Order of two Bloch levels at X in a tetragonal lattice with space group P4₃22

A particle in the infinite continuum has H = −∇² + V, with

V = 0.2 C₁ + 0.4 C₂ − 0.4 C₃
C₁ = cos x + cos y
C₂ = sin x sin z + sin y cos z
C₃ = cos x cos y

The coordinates are the phases bᵢ·r of the cell's reciprocal basis, so ∇² = ∂x² + ∂y² + 0.75∂z², with energies in units of ħ²b₁²/2m. Reciprocal vectors G = (h, j, l) have integer entries, and |G|² = h² + j² + 0.75l².

At Bloch vector k = (1/2, 0, 0), sector A is odd under (x, y, z) → (−x, −y, z + π) and (−x, y, −z). Sector B is even under (−x, −y, z + π) and (−x, y, −z). Bound their lowest levels, E_A and E_B, and Δ = E_B − E_A.

Bounds are rounded outwards (lower ones down, upper ones up). Percentages and bounds on Δ come from the printed numbers.

Term by term V ≥ −(0.2×2 + 0.4×2 + 0.4×1) = −1.6, and subdividing the cell proves V ≥ v = −0.931.

Sector A has symmetrized waves of kinetic energy 0.25, 1, 1.25, …, of which twelve are needed.

function | kinetic energy t | mean square
f₁ = sin(x/2) | 0.25 | 1/2
f₂ = cos(x/2) sin z | 1 | 1/4
f₃ = sin(x/2) cos y | 1.25 | 1/4
f₄ = sin(x/2) sin y cos z | 2 | 1/8
f₅ = cos(x/2) cos y sin z | 2 | 1/8
f₆ = sin(3x/2) | 2.25 | 1/2
f₇ = cos(3x/2) sin z | 3 | 1/4
f₈ = sin(3x/2) cos y | 3.25 | 1/4
f₉ = cos(3x/2) cos y sin z | 4 | 1/8
f₁₀ = sin(x/2) cos 2y | 4.25 | 1/4
f₁₁ = sin(x/2) sin 2y cos z | 5 | 1/8
f₁₂ = sin(3x/2) cos 2y | 6.25 | 1/4

C₁f₁ = −(1/2) f₁ + f₃ + (1/2) f₆
C₂f₁ = (1/2) f₂ + f₄ − (1/2) f₇
C₃f₁ = −(1/2) f₃ + (1/2) f₈
Vf₁ = −0.1 f₁ + 0.2 f₂ + 0.4 f₃ + 0.4 f₄ + 0.1 f₆ − 0.2 f₇ − 0.2 f₈
C₁f₃ = (1/2) f₁ − (1/2) f₃ + (1/2) f₈ + (1/2) f₁₀
C₂f₃ = (1/2) f₅ − (1/2) f₉ + (1/2) f₁₁
C₃f₃ = −(1/4) f₁ + (1/4) f₆ − (1/4) f₁₀ + (1/4) f₁₂
Vf₃ = 0.2 f₁ − 0.1 f₃ + 0.2 f₅ − 0.1 f₆ + 0.1 f₈ − 0.2 f₉ + 0.2 f₁₀ + 0.2 f₁₁ − 0.1 f₁₂

So f₁ has energy θ = 0.25 − 0.1 = 0.15, and squared couplings (after normalization) w₂ = 0.2²/2 = 0.02, w₃ = 0.4²/2 = 0.08, w₄ = 0.4²/4 = 0.04, w₆ = 0.1² = 0.01, w₇ = 0.2²/2 = 0.02 and w₈ = 0.2²/2 = 0.02. Orthogonal to f₁ and f₃, H ≥ t + v ≥ 1 − 0.931 = 0.069. So E = −0.102 is a lower bound if the Schur complement of H − E on f₁ and f₃ is nonnegative. Each other function lowers that by at most the product of its couplings over t + v − E, which leaves 1/2 × [[a, b], [b, c]], with
a = 0.252 − 0.02/0.171 − 0.04/1.171 − 0.01/1.421 − 0.02/2.171 − 0.02/2.421 ≥ 0.0763
c = 0.626 − 0.01/1.171 − 0.01/1.421 − 0.005/2.421 − 0.01/3.171 − 0.02/3.421 − 0.01/4.171 − 0.005/5.421 ≥ 0.596
|b| = |0.2 + 0.01/1.421 + 0.01/2.421| ≤ 0.2112
As a > 0 and ac ≥ b², E_A ≥ −0.102. From above, f₁ + u f₃ has energy (0.15 + 0.4 u + 0.575 u²)/(1 + 0.5 u²), and u = −0.37 gives E_A ≤ 0.076.

Sector B starts at t = 0.25, 1, 1.25, …, of which twelve are needed.

function | t | mean square
g₁ = cos(x/2) | 0.25 | 1/2
g₂ = sin(x/2) sin z | 1 | 1/4
g₃ = cos(x/2) cos y | 1.25 | 1/4
g₄ = sin(x/2) cos y sin z | 2 | 1/8
g₅ = cos(x/2) sin y cos z | 2 | 1/8
g₆ = cos(3x/2) | 2.25 | 1/2
g₇ = sin(3x/2) sin z | 3 | 1/4
g₈ = cos(3x/2) cos y | 3.25 | 1/4
g₉ = cos(x/2) cos 2z | 3.25 | 1/4
g₁₀ = sin(3x/2) cos y sin z | 4 | 1/8
g₁₁ = sin(x/2) sin y sin 2z | 4.25 | 1/8
g₁₂ = cos(3x/2) cos 2z | 5.25 | 1/4

C₁g₁ = (1/2) g₁ + g₃ + (1/2) g₆
C₂g₁ = (1/2) g₂ + g₅ + (1/2) g₇
C₃g₁ = (1/2) g₃ + (1/2) g₈
Vg₁ = 0.1 g₁ + 0.2 g₂ + 0.4 g₅ + 0.1 g₆ + 0.2 g₇ − 0.2 g₈
C₁g₂ = −(1/2) g₂ + g₄ + (1/2) g₇
C₂g₂ = (1/4) g₁ − (1/4) g₆ − (1/4) g₉ + (1/2) g₁₁ + (1/4) g₁₂
C₃g₂ = −(1/2) g₄ + (1/2) g₁₀
Vg₂ = 0.1 g₁ − 0.1 g₂ + 0.4 g₄ − 0.1 g₆ + 0.1 g₇ − 0.1 g₉ − 0.2 g₁₀ + 0.2 g₁₁ + 0.1 g₁₂

Here θ = 0.25 + 0.1 = 0.35, and w₂ = 0.2²/2 = 0.02, w₅ = 0.4²/4 = 0.04, w₆ = 0.1² = 0.01, w₇ = 0.2²/2 = 0.02 and w₈ = 0.2²/2 = 0.02. Keeping g₁ and g₂, with E = 0.231 below 1.25 − 0.931:
a = 0.119 − 0.04/0.838 − 0.01/1.088 − 0.02/1.838 − 0.02/2.088 ≥ 0.0416
c = 0.3345 − 0.04/0.838 − 0.01/1.088 − 0.005/1.838 − 0.005/2.088 − 0.01/2.838 − 0.01/3.088 − 0.005/4.088 ≥ 0.2644
|b| = |0.1 + 0.01/1.088 − 0.01/1.838| ≤ 0.1038
As a > 0 and ac ≥ b², E_B ≥ 0.231. From above, g₁ + u g₂ has energy (0.35 + 0.2 u + 0.45 u²)/(1 + 0.5 u²), and u = −0.34 gives E_B ≤ 0.316.

So far 0.155 ≤ Δ ≤ 0.418, which already puts A lower. Now let P project on a sector's n functions of least kinetic energy, listed above or not. Ritz's upper bound ignores the rest. Schur's lower bound keeps the couplings to them, but lowers V to −0.931 among them. Aronszajn's lowers W = V + 0.931 ≥ 0 to WP(PWP)⁻¹PW, and also bounds the second level, which Temple's inequality needs.

sector | n | Ritz (upper) | Schur | Aronszajn | Temple | (upper − best lower)/splitting | time
A | 1 | 0.15 | −0.17 | −0.11 | no bound | 101% | 4 ms
A | 3 | 0.058 | −0.012 | −0.004 | −0.061 | 24% | 5 ms
A | 7 | 0.024 | 0.009 | 0.010 | −0.013 | 5.5% | 5 ms
A | 16 | 0.01323 | 0.01275 | 0.01277 | 0.01067 | 0.18% | 5 ms
A | 37 | 0.0128246 | 0.0128168 | 0.0128170 | 0.0127538 | 0.0030% | 6 ms
A | 85 | 0.01281751 | 0.01281749 | 0.01281749 | 0.01281735 | 7.8×10⁻⁶% | 14 ms
B | 1 | 0.35 | −0.01 | 0.02 | no bound | 128% | 4 ms
B | 3 | 0.316 | 0.230 | 0.239 | 0.082 | 30% | 4 ms
B | 7 | 0.280 | 0.265 | 0.266 | 0.224 | 5.5% | 5 ms
B | 16 | 0.27004 | 0.26961 | 0.26962 | 0.26607 | 0.16% | 4 ms
B | 37 | 0.2696809 | 0.2696756 | 0.2696757 | 0.2695931 | 0.0020% | 7 ms

Hence 0.25685819 ≤ Δ ≤ 0.25686341, and A is lower. Among all the levels at this k (uncertified), E_A is band 1 and E_B is band 2.

First-order perturbation theory gives Δ = 0.2. Second order gives 0.15 − 0.02/0.75 − 0.08/1 − 0.04/1.75 − 0.01/2 − 0.02/2.75 − 0.02/3 ≈ 0.0015 for A, which is provably too low, by about 4.4% of |Δ|. For B it gives 0.35 − 0.02/0.75 − 0.04/1.75 − 0.01/2 − 0.02/2.75 − 0.02/3 ≈ 0.2815, which is provably too high, by about 4.6% of |Δ|.

Against E_A ≈ 0.01282, at n = 7 the Ritz value, 0.02390, is 0.01108 too high and the Schur bound, 0.00903, is 0.00379 too low. The omitted part of the state has mean kinetic energy 3.5 and mean potential −0.10 (uncertified), where the bound assumes −0.931. Giving every omitted function the least of their kinetic energies, 3.25, makes the Schur bound 0.00726, which multiplies its error by 1.5. Using the floor −1.6 instead makes the Schur bound 0.00346, which multiplies its error by 2.5.